The Hartree–Fock weight in BH₂CHCHCHCHCHCH₂, from energy moments

C₆H₉B is the planar all-trans zigzag BH₂–CH–CH–CH–CH–CH–CH₂, numbered 1 to 7 in that order. Its chain bonds lie in the yz plane at ±30° to +y, with the even atoms towards +z, and all its angles are 120°. It has B1–C2 = 1.54, C2–C3 = 1.37, C3–C4 = 1.45, C4–C5 = 1.37, C5–C6 = 1.45, C6–C7 = 1.35, B–H = 1.19 and C–H = 1.09 Å. Ĥ is the Coulomb Hamiltonian of 6 π electrons (44 more are frozen) in 7 orbitals: π₁² π₂² π₃² of Hartree–Fock (RHF) in cc-pVDZ, and the 4 virtual π combinations closest to the STO-3G space. Its rounded integrals define a finite-basis problem, not the continuum one. Energies are in mEh, with totals counted from E(RHF) = −257.085 Eh. The Fock levels are π₁ −472, π₂ −399 (24% each on C3 and C6), π₃ −297 (23% on C2), π₄ 126 (26% on B1), π₅ 243 (33% on B1), π₆ 349 (24% on C6) and π₇ 414 (23% on C3). Percentages are uncertified weights of orbitals on atoms and, below, of vectors in excitations i → a of the RHF determinant (only the largest are listed).

ψ is the lowest of 490 ¹A′ states (in Cs), with energy E₀. Bound w = |⟨Φ|ψ⟩|², for the RHF determinant Φ, from its Lanczos coefficients a_k (diagonal) and b_k, which encode its energy moments, and a sharp floor under the second level. Bounds are rounded outwards. Widths are taken from the printed bounds; other table entries, intermediate steps and diagnostics use unrounded values.

As exceptions, (V/D)², the share of the variance and the share of the slack come from the printed numbers.

The second ¹A′ level (21% π₃² → π₄²), rounded down, is β = 197. A verified Cholesky factorization of Ĥ − β plus a rank-one term proves that only ψ lies below it (this step needs the whole matrix, and is not timed below). So w is Φ's whole weight below 197. These are the heaviest excitations in ψ, each with the norm V and mean energy D of its part of ĤΦ, and the first-order weight (V/D)² (all uncertified):
excitation | coupling V | energy D | (V/D)² | weight in ψ
π₃² → π₄² | 51 | 506 | 0.010 | 0.014
π₁ π₃ → π₄ π₇ | 62 | 1037 | 0.0036 | 0.0094
π₂ π₃ → π₄ π₅ | 55 | 826 | 0.0044 | 0.0081
π₂ π₃ → π₄ π₆ | 42 | 932 | 0.0020 | 0.0063
π₃² → π₄ π₅ | 23 | 710 | 0.0010 | 0.0042

Their V² make up 22% of the variance, b₁² = 229.03². With a₁ = 0, Cantelli's inequality gives w ≥ 197²/(197² + 229.03²) ≈ 0.425. Next, a₂ = 753.44, so the Ritz values are 376.72 ∓ √(376.72² + 229.03²) = −64.16 and 817.60. As E₀ is below the first, averaging (Ĥ − 817.60)² in Φ gives w ≤ (229.03² + 817.60²)/881.76² ≈ 0.928 (Gauss). For the other side, the pivots of the Lanczos matrix minus β start from d₁ = −197, with d₂ = 753.44 − 197 + 229.03²/197 = 822.7. Closing the chain with a* = β + b₂²/d₂ = 197 + 347.37²/822.7 = 343.7 makes β an eigenvalue, with the levels −92.2, 197 and 992.3 (Gauss–Radau) and the lowest eigenvector (1, −0.4026, 0.3209). No spectrum with these moments has less weight below β (Chebyshev–Markov–Stieltjes), so w ≥ 1/(1 + 0.4026² + 0.3209²) ≈ 0.790.

Repeating this for 8 steps (2 ms to find a_k and b_k), the lowest levels also enclose E₀ (Lehmann, Ritz). The last column uses the uncertified w = 0.8946:
k | a_k | b_k | d_k | a* | E₀ ≥ | E₀ ≤ | w ≥ | w ≤ | width/(1 − w)
1 | 0 | 229 | −197 | −69 | −266.3 | 0 | 0.425 | 1 | 5.5
2 | 753 | 347 | 823 | 344 | −92.3 | −64.1 | 0.790 | 0.928 | 1.3
3 | 1253 | 525 | 909 | 500 | −76.3 | −71.4 | 0.873 | 0.906 | 0.31
4 | 1389 | 709 | 889 | 763 | −74.2 | −72.8 | 0.888 | 0.900 | 0.11
5 | 1585 | 697 | 822 | 788 | −73.64 | −73.27 | 0.8929 | 0.8967 | 0.036
6 | 1575 | 788 | 787 | 987 | −73.53 | −73.40 | 0.8940 | 0.8955 | 0.014
7 | 1796 | 845 | 809 | 1080 | −73.498 | −73.457 | 0.89440 | 0.89496 | 0.0053
8 | 1842 | 864 | 762 | 1175 | −73.489 | −73.475 | 0.89451 | 0.89473 | 0.0021

At k = 3, 65% of the slack is in the lower bound, whose spectrum puts 0.055 at 197. The true second level has 0.0015, and the heaviest excited levels have 0.010 at 401 (22% π₂ → π₅), 0.0070 at 574 (11% π₃ → π₇) and 0.0068 at 669 (31% π₂ π₃ → π₄ π₅), uncertified. Lowering β to 62 or −19 would leave w ≥ 0.809 or 0.546. Knowing E₀ = −73.49 would give Eckart's w ≥ 197/270.49 ≈ 0.728, and Gordon's w ≤ 1/(1 + (73.49/229.03)²) ≈ 0.907, and then [0.877, 0.898] at k = 2, [0.8917, 0.8957] at k = 3 and [0.8938, 0.8950] at k = 4.

Varying C3–C4, with new orbitals each time:
C3–C4 | b₁ | a₂ | b₂ | β | w ≥ (Cantelli) | w at k = 2 | w later | heaviest excitation
1.30 Å | 228 | 772 | 368 | 180 | 0.384 | [0.770, 0.931] | [0.8899, 0.8925] at k = 6 | 2.4% π₃² → π₄²
1.45 Å | 229 | 753 | 347 | 197 | 0.425 | [0.790, 0.928] | [0.8929, 0.8967] at k = 5 | 1.4% π₃² → π₄²
1.60 Å | 231 | 741 | 337 | 213 | 0.460 | [0.802, 0.925] | [0.8939, 0.8965] at k = 5 | 0.82% π₃² → π₄²
1.70 Å | 232 | 735 | 333 | 223 | 0.481 | [0.808, 0.923] | [0.8937, 0.8959] at k = 5 | 0.76% π₃² → π₅²